Is there a gap in a qutrit chain with the moves 01 ↔ 22 and 02 ↔ 10?

Each site of an infinite chain has the states |0⟩, |1⟩, |2⟩, and H = Σhᵢ, where hᵢ acts on 2 consecutive sites as P₁ + P₂ + (1/2)P₃, with orthogonal projectors on
P₁: 2|01⟩ − |22⟩
P₂: |02⟩ − 3|10⟩
P₃: the span of |11⟩, |20⟩, |21⟩
Bound Δ, the infimum of the positive spectrum over all finite defects and domain walls between zero-energy states.

All bounds are rounded outwards (lower ones down, upper ones up). The percentage width comes from the printed bounds, as does the percentage after “at least”, which is rounded down.

Up to period 3, the repeating pattern on which no term acts is 0.

Upper bounds. H maps a finite defect in such patterns only to other shapes and positions of it, and any positive level among these is at least Δ. A search of hundreds of defects for low levels gave this example:
- …000 1 000… reaches more than 1000 shapes. Keeping 3, 10, 40, 200, 1000 of them, always adding the narrowest neighbour (widths up to 2, 4, 7, 10, 13), and minimizing ⟨H²⟩/⟨H⟩, which ignores zero modes, gives Δ ≤ 0.501, 0.46448, 0.463951, 0.463951, 0.463951.

On 3 sites, h₁+h₂ splits the strings on which it acts into connected classes:
001 022 102 110: [[8,−4,0,0], [−4,3,−3,0], [0,−3,10,−3], [0,0,−3,14]]/10, characteristic polynomial 1000x⁴ − 3500x³ + 3940x² − 1435x + 4, eigenvalues 0.00281, 0.827, 1.09, 1.58
002 010 220: [[1,−3,0], [−3,17,−4], [0,−4,7]]/10, characteristic polynomial 50x³ − 125x² + 59x − 2, eigenvalues 0.0367, 0.578, 1.89
011 221 (and 1 more with this spectrum): [[13,−4], [−4,7]]/10, eigenvalues 1/2, 3/2
012 201 222: [[8,0,−4], [0,13,−4], [−4,−4,4]]/10, characteristic polynomial 50x³ − 125x² + 78x − 4, eigenvalues 0.0562, 0.957, 1.49
020 100: [[6,−3], [−3,9]]/10, characteristic polynomial 20x² − 30x + 9, eigenvalues (15 − 3√5)/20, (15 + 3√5)/20
021 101 122: [[6,−3,0], [−3,17,−4], [0,−4,2]]/10, characteristic polynomial 100x³ − 250x² + 123x − 9, eigenvalues 0.0885, 0.544, 1.87
111 (and 1 more with this spectrum): 1
112 (and 4 more with this spectrum): 1/2

A short certificate, checked exactly, is M = 0.5{h₁,h₂} + 0.45{h₂,h₃} + 0.05{h₃,h₄} + 0.6{h₁,h₃} + 0.4{h₂,h₄} + {h₁,h₄} + ΣᵢΣ_P aᵢ(P) g(P) Pᵢ ≥ 0, where h = Σg(P) P:
projector | g | a₁, a₂, a₃, a₄ | g − Σa
P₁ | 1 | 0, 0.42, 0.1, 0.3 | 0.18
P₂ | 1 | 0.19, 0.2, 0.4, 0.03 | 0.18
P₃ | 1/2 | 0.01, 0.08, 0.22, 0.01 | 0.18
The anticommutators have total weight 1 at each distance up to 3, as in H², and farther terms commute and have products ≥ 0. So the translates of M add up to at most H² − 0.18H, and Δ ≥ 0.18.

Lower bounds. Let εₘ be the least nonzero level of m consecutive terms with open ends. Terms more than 1 apart commute, so their products are ≥ 0, and ‖h‖ ≤ 1. Squaring the block and adding its translates, as Knabe did, then gives Δ ≥ (mεₘ − 1)/(m − 1), which no length below makes positive. More flexibly, a semidefinite program makes Σᵢⱼhᵢhⱼ/(m − |i − j|) − γΣhᵢ/m + Y⊗1 − 1⊗Y ≥ 0 on the block, where Y acts on the excited states of m − 1 terms, within each class of strings that they connect. Over all translates Y cancels and only distant products are missing, so H² ≥ γH and Δ ≥ γ.
m | largest matrix | εₘ ≥ | in the class of | unknowns in Y | γ | seconds
2 | 4 | 0.00280 | 001 | 5 | fails (≈ −0.78) | 0.03
3 | 7 | 0.0313 | 0001 | 44 | 0.257 | 0.2
4 | 13 | 0.0316 | 00001 | 196 | 0.409 | 0.4
5 | 23 | 0.0318 | 000001 | 908 | 0.463868 | 1
6 | 42 | 0.0318 | 0000001 | 4338 | 0.463949 | 22
7 | 75 | 0.0318 | 00000001 | – | not run | 0.7
8 | 136 | 0.0318 | 000000001 | – | not run | 2

What mattered at m = 5. Each version of that inequality is limited by a worst block state (uncertified), whose products at distance 0, 1, … add up to about the best γ, in units of its energy. With Y = 0 it has ≈0, <1, 1, 48, 51% of its energy on successive terms, whereas Y forces equal shares.
version | % of its energy in the leading parts of h | products by distance | γ
Y = 0 | P₁: 48, P₂: 40, P₃: 12 | 0.939, −1.137, 0.015, 0.005, ≈0 | none
no products beyond distance 1 | P₃: 68, P₁: 22, P₂: 10 | 0.660, −0.483 | 0.176
full | P₃: 95, P₂: 3, P₁: 2 | 0.527, −0.086, 0.014, 0.009, 0.0002 | 0.463868

So 0.463949 ≤ Δ ≤ 0.463951, a width of under 0.001% of the upper bound. The level ε₈ ≤ 0.0319, with ≈0, ≈0, ≈0, <1, 1, 41, 54, 4% of its energy on successive terms, lies at least 93% below Δ: the ends put it inside the bulk gap.